Certified bond orders and charges of a 2×3 ladder in the Hubbard model

The six sites have one orbital each, and the seven bonds are 1–2–3, 4–5–6, 1–4, 2–5 and 3–6. The Hamiltonian is H = −t Σ hᵢⱼ + U Σ nᵢ↑nᵢ↓, where hᵢⱼ = Σσ (c†ᵢσ cⱼσ + h.c.) hops along a bond. Here t = 1 and U = 8, so energies are in units of t.

Consider the lowest state of this finite lattice model with four electrons and total spin S = Sᶻ = 0, or the equal mixture if there are several. We bound its expectation values of 10 local operators X, such as h₁₄, n₁, n₂↑n₂↓ and S₁·S₄. A bond's order is ⟨hᵢⱼ⟩/2.

Bounds are rounded outwards (lower ones down, upper ones up, after a tiny safety margin that can shift even round values). Ratios and percentages come from the printed numbers.

The one-electron levels are ±2.414, ±1 and ±0.414, so four free electrons close a shell below a gap of 0.586. Site by site, the frontier orbitals are (0.50, 0, −0.50, 0.50, 0, −0.50) at −1 and (0.35, 0.50, 0.35, −0.35, −0.50, −0.35) at −0.414. A numerical eigenvector of spin 0 over 225 determinants shows that the lowest singlet has ⟨H⟩ ≤ −4.5807, against −3.5718 for the best determinant found, a correlation energy of 1.0089. So that singlet's ⟨X⟩ lies between the least and greatest values over all moments that obey its ceiling on ⟨H⟩, make ⟨A†B⟩ a positive semidefinite matrix, and have ⟨A†Z⟩ = 0 for Z = Σnᵢ − 4 and the total Sᶻ and S⁺. They are also invariant under spin rotations and the four permutations of the sites that preserve H. A and B run over 1, cᵢσ, nᵢ, nᵢ↑nᵢ↓, cᵢ↑cᵢ↓ and the spins Sᵢ and the families below, together with adjoints, spin-rotated images and i ↔ j.

level | added | moments | ⟨H⟩ ≥ | room under the ceiling | room/correlation energy | seconds for all X
1 | nᵢ↓cᵢ↑ on the 6 sites | 56 | −5.5822 | 1.0015 | 99% | 0.6
2 | Sᶻᵢcⱼ↑ + S⁻ᵢcⱼ↓ on the 7 bonds; Sᶻᵢcₖ↑ + S⁻ᵢcₖ↓ on the 6 pairs i, k two bonds apart; nᵢcⱼ↑ on the 7 bonds | 249 | −4.7789 | 0.1982 | 20% | 3.0
3 | c†ᵢσ cⱼσ′ and cᵢσ cⱼσ′ on the 7 bonds; Sᶻᵢ(nⱼ↓ − ½)cⱼ↑ + S⁻ᵢ(nⱼ↑ − ½)cⱼ↓ on the 7 bonds; Sᵢ×Sⱼ on the 7 bonds; the spin-½ parts of c†cc, one factor per site, on the 10 connected triples | 860 | −4.5971 | 0.0164 | 1.6% | 44
4 | stationarity conditions, ⟨[H, A†B]⟩ = 0, true of any eigenstate, for A and B of the form cᵢ↑ or nᵢ↓cᵢ↑ | 862 | −4.5966 | 0.0159 | 1.6% | 47

Each end of each interval on ⟨X⟩ has its own verified certificate.

X | free electrons | level 1 | level 2 | level 3 | level 4 | symmetry-averaged trial state
h₁₂ | 0.707 | [0.17, 1.18] | [0.58, 0.92] | [0.639, 0.727] | [0.647, 0.719] | 0.671
h₁₄ | 1.500 | [0.13, 1.44] | [0.53, 1.12] | [0.791, 0.978] | [0.829, 0.936] | 0.903
h₂₅ | 1.000 | [−0.72, 1.49] | [0.20, 1.07] | [0.739, 0.931] | [0.772, 0.887] | 0.852
h₁₄ − h₁₂ | 0.793 | [−0.89, 1.17] | [−0.33, 0.46] | [0.079, 0.321] | [0.112, 0.287] | 0.232
n₁ | 0.750 | [0.52, 0.85] | [0.608, 0.782] | [0.6966, 0.7450] | [0.7085, 0.7317] | 0.7244
n₂ | 0.500 | [0.30, 0.96] | [0.43, 0.79] | [0.510, 0.607] | [0.536, 0.583] | 0.551
n₁↑n₁↓ | 0.141 | [−0.001, 0.054] | [0.001, 0.034] | [0.0113, 0.0217] | [0.0148, 0.0174] | 0.0166
n₂↑n₂↓ | 0.062 | [−0.001, 0.096] | [0.000, 0.048] | [0.0084, 0.0219] | [0.0125, 0.0172] | 0.0144
S₁·S₂ | −0.047 | [−0.53, 0.53] | [−0.21, 0.03] | [−0.067, −0.011] | [−0.065, −0.012] | −0.029
S₁·S₄ | −0.211 | [−0.62, 0.62] | [−0.42, 0.00] | [−0.369, −0.279] | [−0.359, −0.286] | −0.343

Level 2 proves that the interaction lowers ⟨n₂↑n₂↓⟩. Level 3 proves that ⟨h₁₄⟩ > ⟨h₁₂⟩ and that the interaction lowers ⟨S₁·S₄⟩. Subtracting level 4's intervals of h₁₄ and h₁₂ would give [0.110, 0.289], 1.02 times as wide as bounding the difference itself. Stationarity narrows the intervals by 5% for S₁·S₂ up to 75% for n₁↑n₁↓.

A worse trial state raises the ceiling. At level 3 the interval for h₁₂ then grows like this:

ceiling raised by | room | interval | width/√room
0 | 0.0164 | [0.639, 0.727] | 0.69
0.02 | 0.0364 | [0.618, 0.751] | 0.70
0.05 | 0.0664 | [0.596, 0.777] | 0.70
0.2 | 0.2164 | [0.522, 0.868] | 0.74

From the first row to the third, the width goes as the room to the power 0.52, near the ½ expected if the least energy at fixed ⟨X⟩ is quadratic in ⟨X⟩.